The lowest D° level of four bosons on a centre of charge 18, by projecting the repulsion

Four identical spinless bosons of unit mass and charge −1 move around a fixed charge Z = 18. In the continuum and in atomic units, H = Σᵢ(pᵢ²/2 − 18/rᵢ) + Σᵢ<ⱼ 1/rᵢⱼ. The sector D° has L = 2 and odd parity, with multiplets at E₁ ≤ E₂ ≤ …. Enclose E₁.

Bounds and ranges are rounded outwards (lower ends down, upper ends up), with the blocks' levels rounded down. The shares kept and each step's gap come from the printed numbers.

Without repulsion the orbitals lie at −162/n², and D° begins with 1s²2p3d at −382.5; 1s²2p4d at −374.625. So E₁ ≥ −382.5. As Z → ∞ the lowest level becomes 1s²2p3d. The hydrogenic Slater integrals of 1s²2p3d, in units of Z, are F⁰ = 5/8 for 1s²; F⁰ = 59/243, G¹ = 112/2187 for 1s2p; F⁰ = 1819/16384, G² = 81/65536 for 1s3d; F⁰ = 207677/1953125, F² = 14502/390625, G¹ = 0.03737, G³ = 0.02180 for 2p3d.

For a projector P on pair functions, Cauchy–Schwarz gives 1/r₁₂ ≥ P(P r₁₂ P)⁻¹P (Bazley). With a single function this replaces ⟨1/r₁₂⟩ by 1/⟨r₁₂⟩. At Z = 18 the six pairs of 1s²2p3d D° are:
pair | number | ⟨1/r₁₂⟩ | ⟨r₁₂⟩ | share kept
1s² S | 1 | F⁰ = 11.25 | 0.1215 | 73%
1s2p P° | 2 | F⁰ + G¹/3 = 4.678 | 0.2838 | 75%
1s3d D | 2 | F⁰ + G²/5 = 2.003 | 0.5894 | 85%
2p3d D° | 1 | F⁰ − F²/5 − G¹/5 + 3G³/35 = 1.679 | 0.6751 | 88%
Summed over pairs, that keeps 20.2 of a repulsion of 26.3.

Let P cover all pairs from 1s, 2p, 3d, so that a boson outside this set feels no repulsion. Lower all omitted orbitals of each l to the first of them, written for instance ≥4d (Fox). This comparison Hamiltonian splits into blocks. The inner block, with all four in the set, has six states, starting at −362.294. The others have infinitely degenerate levels. Here are the lowest few, one for each symmetry of the core, which is named by its largest component:
1s²2p P° + ≥4d: −349.176 − 162/16 ≥ −359.301
1s²3d D + ≥3p: −330.341 − 162/9 ≥ −348.341
1s² S + ≥3p, ≥4d: −315.741 − 162/9 − 162/16 ≥ −343.866
No such block undercuts −362.294, so E₁ ≥ −362.294.

Next we add hydrogenic shells or compact orbitals r^(l+j) exp(−36r), j = 0, 1, …, whose one-boson levels are also replaced by lower bounds. Compact (1,1) means one s and one p in all. At each step E₁ lies above the lesser of the two block columns, and below full CI in the same orbitals, all verified in interval arithmetic. Gaps are relative to 25.175, the best CI energy's rise above −382.5, and times leave out the integrals and the other moves.
step | added | states | inner block's lowest level | lowest other block | CI | gap | seconds | other moves tried, and their gaps
1 | 1s, 2p, 3d | 6 | −362.294 | P° + ≥4d at −359.301 | −356.212 | 24% | 0.08 | –
2 | compact (1,1) | 30 | −359.886 | P° + ≥4d at −356.883 | −356.329 | 14% | 0.04 | 3p, 4d: 20%
3 | compact (2,2,1) | 227 | −358.968 | P° + ≥4d at −355.963 | −356.515 | 9.7% | 0.1 | 3p, 4d: 9.8%
4 | 3p, 4d | 744 | −358.594 | P° + ≥5d at −352.076 | −357.120 | 5.9% | 0.2 | compact (3,3,2,1): 7.2%; 4f: 9.7%
5 | compact (3,3,2,1) | 3112 | −358.181 | P° + ≥5d at −351.685 | −357.206 | 3.9% | 0.6 | 4p, 5d: 5.1%; 4f: 5.8%
6 | compact (5,4,3,2) | 9746 | −357.974 | P° + ≥5d at −351.511 | −357.261 | 2.8% | 1.4 | 4p, 5d: 3.3%; 4f: 3.8%
7 | compact (7,6,5,4,3) | 77168 | −357.735 | P° + ≥5d at −351.342 | −357.325 | 1.6% | 14 | 4p, 5d: 2.4%; 4f: 2.8%
Thus −357.735 ≤ E₁ ≤ −357.325, from step 7.

These diagnostics are uncertified, and use unrounded values. The last CI state's repulsion of 24.0 comes mainly from the pair symmetries below. The fourth column is the share that the projection misses in each step's own CI state. The last is how far the lowest inner level, whichever state that then is, falls if this symmetry's repulsion is dropped.
symmetry | pairs | repulsion | missed at steps 1–7 | fall
S | 1.00 | 10.9 | 27%, 6.6%, 3.3%, 3.3%, 2.4%, 1.9%, 1.3% | 11.0
P° | 2.00 | 8.14 | 24%, 14%, 6.6%, 4.6%, 2.1%, 1.3%, 0.65% | 8.64
D | 2.00 | 3.48 | 15%, 15%, 14%, 6.0%, 4.6%, 3.2%, 1.4% | 3.59
D° | 1.00 | 1.45 | 12%, 12%, 11%, 4.7%, 4.4%, 3.8%, 2.6% | 1.43
In all 0.28 is missed, 51% of it in S pairs, against a last gap of 0.410. Traces aside, the CI state (in brackets, the inner block's) has 2.000 (2.000) s, 1.000 (1.000) p and 1.000 (1.000) d bosons, and in unscreened orbitals it includes 93.4% (94.1%) 1s²2p3d, 4.3% (2.8%) 1s²2p4d and 1.7% (1.5%) 1s²3p3d.

A core with L = 0 and even parity can't couple with a free boson to D°. The D° continuum starts at the lowest P° level of three bosons, which a separate calculation puts in [−344.65, −344.64]. So E₁ is bound by 12.67 to 13.10. With the inner block's next level in place of its lowest, the lower bound on E₂ first clears −357.325 at step 2, with −356.883, and reaches −352.166 at step 7, which proves E₂ − E₁ ≥ 5.159.

Beyond first order, Δ = E₁ + (85/72)Z² − 1.46058Z lies in [−1.526, −1.115]. Projection and CI at other charges give:
Z = 6 (1s, 2p–3p, 3d–5d + 25 compact): E₁ in [−34.976, −34.905], Δ in [−1.240, −1.168]
Z = 10 (1s, 2p–3p, 3d–5d + 25 compact): E₁ in [−104.779, −104.608], Δ in [−1.330, −1.158]